Solvable potentials from below for a quartic single well

(a) A particle on the line has H = −d²/dx² + V with V = x⁴/2 − x² + 4x (ħ²/2m = 1). E₀ < E₁ < … are its levels. Bound the first levels from below, each by its own solvable potential, and enclose the spacing E₁ − E₀.
(b) As in (a), with V = x⁴ − x² + 4x.

Bounds are rounded outwards (lower ones down, upper ones up). Percentages and bounds on E₁ − E₀ come from the rounded numbers as printed.

(a) By the min–max principle, V ≥ V₀ + C everywhere puts each level at least C above the matching level of V₀. The best V₀ can differ for each n.

Level n = 0. The harmonic potential V₀ = x² + 3x has levels eₙ = (2n + 1) − 9/4. Since
  V − V₀ + 7/2 = x⁴/2 − 2x² + x + 7/2 = (1/2)(x² − 7/3)² + (1/3)(x + 3/2)² + 1/36 ≥ 0
min–max gives E₀ ≥ −5/4 − 7/2 = −19/4.

Level n = 1. The harmonic potential V₀ = 16x²/9 + 32x/9 has levels eₙ = (4/3)(2n + 1) − 16/9. Since
  V − V₀ + 19/4 = x⁴/2 − 25x²/9 + 4x/9 + 19/4 = (1/2)(x² − 3)² + (2/9)(x + 1)² + 1/36 ≥ 0
min–max gives E₁ ≥ 20/9 − 19/4 = −91/36.

Level n = 2. With the same comparison to V₀ = 16x²/9 + 32x/9, min–max gives E₂ ≥ 44/9 − 19/4 = 5/36.

Upper bounds. The eigenvalues of H on any two-dimensional subspace, its Ritz values, lie above E₀ and E₁ in turn. Take φ = e^(−5(x + 1)²/6) and the orthogonal χ = (x + 1)φ. Matrix elements are taken as (g, Hh) = ∫(g′h′ + Vgh). Averaging over the normalized φ², x is Gaussian with mean −1 and variance 3/10, so ⟨x⟩ = −1, ⟨x²⟩ = 13/10, ⟨x³⟩ = −19/10, ⟨x⁴⟩ = 307/100, ⟨x⁵⟩ = −107/20 and ⟨x⁶⟩ = 1991/200. Then
  (φ, Hφ) = ⟨x⁴/2 + 16x²/9 + 86x/9 + 25/9⟩ = 307/200 + 104/45 − 86/9 + 25/9 = −1759/600
  (φ, Hχ) = ⟨x⁵/2 + x⁴/2 + 16x³/9 + 34x²/3 + 32x/3 + 10/9⟩ = −107/40 + 307/200 − 152/45 + 221/15 − 32/3 + 10/9 = 33/50
  (χ, Hχ) = ⟨x⁶/2 + x⁵ + 41x⁴/18 + 118x³/9 + 61x²/3 + 76x/9 + 4/9⟩ = 1991/400 − 107/20 + 12587/1800 − 1121/45 + 793/30 − 76/9 + 4/9 = 57/400
  ‖χ‖² = ⟨x² + 2x + 1⟩ = 13/10 − 2 + 1 = 3/10
The Ritz values solve (E + 1759/600)(E − 19/40) = 363/250, so E₀ ≤ −737/600 − √((511/300)² + 363/250) < −3.3 and E₁ ≤ −737/600 + √((511/300)² + 363/250) < 0.9.

So −4.8 ≤ E₀ ≤ −3.3 and −2.6 ≤ E₁ ≤ 0.9, which gives 0.7 ≤ E₁ − E₀ ≤ 5.7. Numerically (not certified) the levels are −3.41, 0.62 and 3.81, so the lower bounds −4.8, −2.6 and 0.1 miss by 34%, 80% and 92% of the first spacing.

(b) Level n = 0. The harmonic potential V₀ = 16x²/9 + 32x/9 has levels eₙ = (4/3)(2n + 1) − 16/9. Since
  V − V₀ + 5/2 = x⁴ − 25x²/9 + 4x/9 + 5/2 = (x² − 3/2)² + (2/9)(x + 1)² + 1/36 ≥ 0
min–max gives E₀ ≥ −4/9 − 5/2 = −53/18.

Level n = 1. The harmonic potential V₀ = 25x²/9 + 100x/27 has levels eₙ = (5/3)(2n + 1) − 100/81. Since
  V − V₀ + 301/75 = x⁴ − 34x²/9 + 8x/27 + 301/75 = (x + 7/5)²[(x − 7/5)² + 328/4725] + (344/4725)(x + 7/10)² ≥ 0
min–max gives E₁ ≥ 305/81 − 301/75 = −502/2025.

Level n = 2. With the same comparison to V₀ = 25x²/9 + 100x/27, min–max gives E₂ ≥ 575/81 − 301/75 = 6248/2025.

Upper bounds. Take φ = e^(−(x + 2/3)²) and the orthogonal χ = (x + 2/3)φ. Averaging over the normalized φ², x is Gaussian with mean −2/3 and variance 1/4, so ⟨x⟩ = −2/3, ⟨x²⟩ = 25/36, ⟨x³⟩ = −43/54, ⟨x⁴⟩ = 1363/1296, ⟨x⁵⟩ = −2911/1944 and ⟨x⁶⟩ = 107911/46656. Then
  (φ, Hφ) = ⟨x⁴ + 3x² + 28x/3 + 16/9⟩ = 1363/1296 + 25/12 − 56/9 + 16/9 = −1697/1296
  (φ, Hχ) = ⟨x⁵ + 2x⁴/3 + 3x³ + 34x²/3 + 6x − 4/27⟩ = −2911/1944 + 1363/1944 − 43/18 + 425/54 − 4 − 4/27 = 29/54
  (χ, Hχ) = ⟨x⁶ + 4x⁵/3 + 31x⁴/9 + 40x³/3 + 104x²/9 + 32x/27 + 1/81⟩ = 107911/46656 − 2911/1458 + 42253/11664 − 860/81 + 650/81 − 64/81 + 1/81 = 2947/5184
  ‖χ‖² = ⟨x² + 4x/3 + 4/9⟩ = 25/36 − 8/9 + 4/9 = 1/4
The Ritz values solve (E + 1697/1296)(E − 2947/1296) = 841/729, so E₀ ≤ 625/1296 − √((43/24)² + 841/729) < −1.6 and E₁ ≤ 625/1296 + √((43/24)² + 841/729) < 2.6.

So −3.0 ≤ E₀ ≤ −1.6 and −0.3 ≤ E₁ ≤ 2.6, which gives 1.3 ≤ E₁ − E₀ ≤ 5.6. Numerically (not certified) the levels are −1.70, 2.38 and 5.89, so the lower bounds −3.0, −0.3 and 3.0 miss by 32%, 66% and 71% of the first spacing.